The first gap of a non-separable two-dimensional optical lattice, without searching the zone

An atom in the infinite continuum has H = −(∂x² + 0.75∂y²) + V, of period 2π in each coordinate, with

V = −1.5 C₁ − C₂ + C₃ + 0.4 C₄
C₁ = cos x
C₂ = cos y
C₃ = cos x cos y
C₄ = cos 2y

All quantities are dimensionless, and Eₙ(k) is the nth Bloch level. Bound Δ = min E₂(k) − max E₁(k).

Bounds are rounded outwards (lower ones down, upper ones up). Percentages and bounds on Δ come from the printed numbers.

First compare with separable potentials. For factors in [−1, 1], a product falls short of 1 by at most the sum of their shortfalls, and is at most the mean of their squares. Both bounds are exact at the origin:

−1 + cos x + cos y ≤ C₃ ≤ 1/2 + (1/4) cos 2x + (1/4) cos 2y
V ≥ V₋ = −1 − 0.5 cos x + 0.4 cos 2y
V ≤ V₊ = 0.5 − 1.5 cos x + 0.25 cos 2x − cos y + 0.65 cos 2y

Their bands are sums of one-dimensional bands, whose edges are periodic or antiperiodic levels. Leaving out the constants:

axis | V₋: band 1 starts above | V₋: band 2 starts above | V₊: band 1 ends below
x | −0.114 | 0.464 | −0.635
y | −0.027 | 0.152 | −0.344

So E₁ ≤ 0.5 − 0.635 − 0.344 = −0.479 and, exciting along y, E₂ ≥ −1 − 0.114 + 0.152 = −0.962. These bounds overlap, so they don't decide whether there is a gap.

Next put walls at x, y = ±π. Every Bloch state is allowed by free (Neumann) walls, and every state within hard (Dirichlet) walls obeys any Bloch condition. So at all k, E₂ is at least the second free level N₂, and E₁ at most the first hard level D₁. The box's states separate by parity. Term by term V ≥ −(1.5×1 + 1×1 + 1×1 + 0.4×1) = −3.9, and subdividing the cell proves V ≥ v = −1.91.

The factor cosⁿ(x/2) vanishes on the walls, and has ⟨−∂x²⟩ = n²/(8n − 4) and ⟨cos hx⟩ = n!²/[(n − h)!(n + h)!]. The product with n = 2 and 1 has kinetic energy 1/3 + 3/16, and ⟨C₁⟩ = 2/3, ⟨C₂⟩ = 1/2, ⟨C₃⟩ = 1/3 and ⟨C₄⟩ = 0. So D₁ ≤ −0.645.

N₂ is the least of the second all-even free level and the other parities' lowest ones.

In large bases of sines and cosines, Ritz's method and a Schur complement, with V ≥ −1.91 on the omitted functions, give:

walls | first function | its energy | lowest level | second level
free | 1 | 0 | [−0.801, −0.800] | [0.191, 0.192]
free | sin(y/2) | 0.6875 | [−0.47478, −0.47477] | –
free | sin(x/2) | 1 | [0.178, 0.179] | –
free | sin(x/2) sin(y/2) | 1.9375 | [0.928, 0.929] | –
hard | cos(x/2) cos(y/2) | −0.5625 | [−0.67772, −0.67771] | –

So N₂ ≥ −0.47478, from the sin(y/2) level, D₁ ≤ −0.67771, and Δ ≥ 0.20293. Conversely, E₂ ≤ −0.47477 at k = (0, 1/2) and E₁ ≥ −0.67772 at (1/2, 1/2), so Δ ≤ 0.20295. Reflected in the walls, a box's states are Bloch states, and here the walls lose nothing within the precision. Smaller bases, with at least one function for each level, fall short of that upper bound on Δ as follows.

kinetic energy up to | free functions | N₂ ≥ | D₁ ≤ | Δ ≥ | relative shortfall | time
1 | 7 | −1.72 | −0.56 | −1.16 | 672% | 20 ms
2.5 | 13 | −0.62 | −0.65 | 0.03 | 85% | 57 ms
5 | 24 | −0.4771 | −0.6744 | 0.1973 | 2.8% | 33 ms
10 | 44 | −0.47480 | −0.67767 | 0.20287 | 0.039% | 21 ms
20 | 82 | −0.47478 | −0.67771 | 0.20293 | 0.0099% | 50 ms

Moving one pair of walls to 0 and 2π gives N₂ ≥ −0.773 and D₁ ≤ 0.195 for x; N₂ ≥ −0.714 and D₁ ≤ −0.464 for y. Each of these fails to separate the bands.